The Neumann gap of a polyomino of 21 squares

· · · A B C ·
· D E F G H I
· J K L M · ·
N O P Q R · ·
S T U · · · ·

With ∂ψ/∂n = 0 on the boundary of these 21 unit squares, the continuum −∇² has λ₁ = 0. Bound λ₂. Where does the comparison with a graph lose?

Bounds are rounded outwards (lower ones down, upper ones up). Widths come from the printed bounds.

Let m be the mean of ψ on a square. Over adjacent pairs, Σ(m − m′)² ≤ ∫|∇ψ|², and the variance within the squares is at most ∫|∇ψ|²/π². Adding the variances between and within them gives 1/λ₂ ≤ 1/a + 1/π², where a is the gap of the squares' graph Laplacian.

Dropping BG, CH, DJ, EK, GM, OP, PQ, QR, ST and TU leaves a tree. Join every pair of squares by its path. By Cauchy–Schwarz, 21/a is at most the largest total length of the paths through one link.

link | smaller side | sizes | each side's summed distances to it | total length
FL | ABCDEFGHI | 9, 12 | 15, 28 | 9×12 + 12×15 + 9×28 = 540
KL | JKNOPSTU | 8, 13 | 16, 28 | 8×13 + 13×16 + 8×28 = 536
JK | JNOST | 5, 16 | 8, 44 | 5×16 + 16×8 + 5×44 = 428
JO | NOST | 4, 17 | 4, 60 | 4×17 + 17×4 + 4×60 = 376
AF | ABC | 3, 18 | 3, 49 | 3×18 + 18×3 + 3×49 = 255
FG | GHI | 3, 18 | 3, 49 | 3×18 + 18×3 + 3×49 = 255
NO | NS | 2, 19 | 1, 78 | 2×19 + 19×1 + 2×78 = 213
AB | BC | 2, 19 | 1, 67 | 2×19 + 19×1 + 2×67 = 191
GH | HI | 2, 19 | 1, 67 | 2×19 + 19×1 + 2×67 = 191
KP | PU | 2, 19 | 1, 54 | 2×19 + 19×1 + 2×54 = 165
EF | DE | 2, 19 | 1, 52 | 2×19 + 19×1 + 2×52 = 161
LM | MR | 2, 19 | 1, 49 | 2×19 + 19×1 + 2×49 = 155
NS | S | 1, 20 | 0, 97 | 20 + 97 = 117
BC | C | 1, 20 | 0, 86 | 20 + 86 = 106
HI | I | 1, 20 | 0, 86 | 20 + 86 = 106
OT | T | 1, 20 | 0, 80 | 20 + 80 = 100
PU | U | 1, 20 | 0, 73 | 20 + 73 = 93
DE | D | 1, 20 | 0, 71 | 20 + 71 = 91
MR | R | 1, 20 | 0, 68 | 20 + 68 = 88
LQ | Q | 1, 20 | 0, 51 | 20 + 51 = 71

So a ≥ 7/180 and λ₂ ≥ 0.0387. The full Laplacian has the diagonal (2, 3, 2, 2, 3, 4, 4, 3, 1, 3, 4, 4, 3, 2, 4, 4, 3, 2, 2, 3, 2). With 0.181 taken off it, the pivots are 1.82, 2.27, 1.38, 1.82, 2.27, 2.65, 2.58, 1.31, 0.058, 2.04, 2.06, 0.043, −486, 1.82, 2.75, 3.06, 2.46, 1.58, 1.14, 1.05, 0.0061. Only M's is negative, so a > 0.181 and λ₂ ≥ 0.177. From above, try a bilinear ψ with these corner values:

  ·   ·   ·  10  12  16  18   ·
  ·  −6  −3   5  11  16  19  22
  ·  −7  −5   0   6  12  20  22
−17 −13  −9  −4   2   4   ·   ·
−17 −16 −13  −8   0   2   ·   ·
−18 −17 −14 −13   ·   ·   ·   ·

Summed from A to U, ∫|∇ψ|² = (166 + 124 + 40 + 52 + 336 + 366 + 304 + 220 + 40 + 208 + 246 + 312 + 328 + 60 + 148 + 246 + 352 + 48 + 12 + 60 + 124)/6 = 632, ∫ψ² = (3328 + 6868 + 10732 + 1018 + 186 + 1272 + 4708 + 10204 + 15520 + 2704 + 852 + 192 + 1456 + 8958 + 5926 + 2724 + 400 + 168 + 10410 + 8130 + 5242)/36 = 5611/2 and ∫ψ = 5/4. Without its mean, ψ gives λ₂ ≤ 0.226. On triangles of diameter h, Crouzeix–Raviart elements with Liu's correction, and conforming linear ones, give these lower and upper bounds:

h | edges | lower | upper | width/upper | time
1 | 138 | 0.192 | 0.225 | 15% | 10 ms
1/2 | 528 | 0.201 | 0.214 | 6.1% | 20 ms
1/4 | 2064 | 0.2047 | 0.2095 | 2.3% | 50 ms
1/8 | 8160 | 0.2061 | 0.2080 | 0.91% | 0.4 s (also bounding λ₃ to λ₆)

Test each step on an accurate normalized trial state, of energy 0.2070 (uncertified). Its Σ(m − m′)² is 0.180, which is 87% of that energy. Its means carry 98.4% of the norm, and their Rayleigh quotient on the graph is 0.183, against a ≈ 0.181. The largest jumps in m are 0.12 at EF, 0.11 at GH, 0.11 at PQ and 0.10 at GM.